Is Seidl's plan optimal for two electrons with a softened Coulomb repulsion?

On a continuous line, the unit cells from x = 0 to 6 have constant densities ρ = A 0.4, B 0.4, C 0.1, D 0.3, E 0.5, F 0.3. Pairs at distance d repel with w = 1/√(d² + 6.25). V is the least mean repulsion of any plan, a joint distribution of the 2 positions with density ρ.

Bounds on V are rounded outwards (lower ones down, upper ones up), and percentages come from the printed numbers. Numbers after “at least” are rounded down, and those after “within” up, as is the constant κ.

With ∫xρ = 6 and ∫x²ρ ≈ 24.667, the mean d² of a pair is at most 2(24.667 − 36/2) ≈ 13.33, which would need a fixed centre of mass. As w is falling and convex in d², V ≥ 0.225.

The running totals of ρ are 0.4, 0.8, 0.9, 1.2, 1.7, 2. Seidl's plan puts particles where they reach t and t + 1, for t uniform in (0, 1), moving linearly through
t | positions | repulsion, at the unrounded positions
0 | 0, 3.33 | 0.240
0.2 | 0.5, 4 | 0.232
0.4 | 1, 4.4 | 0.237
0.7 | 1.75, 5 | 0.244
0.8 | 2, 5.33 | 0.240
0.9 | 3, 5.67 | 0.274
1 | 3.33, 6 | 0.274
Integrating over t gives V ≤ 0.2434881. The plan would be optimal if w were convex in d, but w is concave below d ≈ 1.77. The tangent at d = 3.19 stays under w down to 0, and using it on that stretch makes w convex and gives V ≥ 0.2432654. The two differ because neighbours come within 2.67.

A plan on cell centres becomes a continuous one, with the same distances, when all particles slide together across their cells. This one gives V ≤ 0.2485:
probability | cells | d | repulsion, rounded
0.1 | AD | 3 | 0.2561
0.3 | AE | 4 | 0.2120
0.2 | BE | 3 | 0.2561
0.2 | BF | 4 | 0.2120
0.1 | CF | 3 | 0.2561
0.1 | DD | 0 | 0.4000

For a lower bound, take any plan and round each coordinate up or down at random, independently and without bias, to a mesh of spacing h. That adds a variance of h²/6 on average, so if w″ ≤ κ the repulsion rises by at most κh²/6 for each pair. Here w″ peaks at d² = 9.375, and κ = 0.013 suffices. Whatever the plan, each cell's weight goes equally to its ends, giving node occupations m. So for any potential u on the nodes, the rounded plan costs at least the mesh bound, Σmu + min(repulsion − Σu), minimized over all their configurations. For h = 1, with an optimal u rounded:
x = 0, 1, 2, 3, 4, 5, 6: m = 0.2, 0.4, 0.25, 0.2, 0.4, 0.4, 0.15; u = 0, 0.0441, 0.0881, 0.1322, 0.0881, 0.0441, 0
Rounded down, Σmu is 0.11898 and the minimum is 0.12379, with particles at 1 and 5.

Finer meshes, with upper bounds from sliding plans across cells of side h (the best of which stands for V in gap/V), give
h | nodes | mesh bound | κh²/6, rounded up | V ≥ | V ≤ | gap/V | time
1 | 7 | 0.2427 | 0.0022 | 0.2405 | 0.2485 | 3.3% | 0.01 s
1/2 | 13 | 0.24324 | 0.00055 | 0.24269 | 0.24461 | 0.79% | <0.01 s
1/4 | 25 | 0.24344 | 0.00014 | 0.24330 | 0.24378 | 0.20% | <0.01 s
1/8 | 49 | 0.243477 | 0.000034 | 0.243443 | 0.243559 | 0.048% | 0.01 s
1/16 | 97 | 0.2434852 | 0.0000085 | 0.2434767 | 0.2435059 | 0.012% | 0.02 s
1/32 | 193 | 0.2434873 | 0.0000022 | 0.2434851 | 0.2434926 | 0.0031% | 0.04 s

The best of these bounds are 0.2434851 ≤ V ≤ 0.2434881, so Seidl's plan is within 0.0013%, but not proved optimal. Changing the range in w = 1/√(d² + s), and taking the better of the mesh h = 1/16 and the bounds from Seidl's plan:
s | V ≥ | V ≤ | Seidl's plan | which is
1 | 0.2941 | 0.2942 | 0.2942 | optimal, as the tangent at d = 1.28 leaves w unchanged at all its distances
2.25 | 0.2792 | 0.2793 | 0.2793 | optimal, as the tangent at d = 1.91 leaves w unchanged at all its distances
16 | 0.19212 | 0.19214 | 0.19367 | too high by at least 0.79%
56.25 | 0.1208784 | 0.1208809 | 0.1222103 | too high by at least 1.0%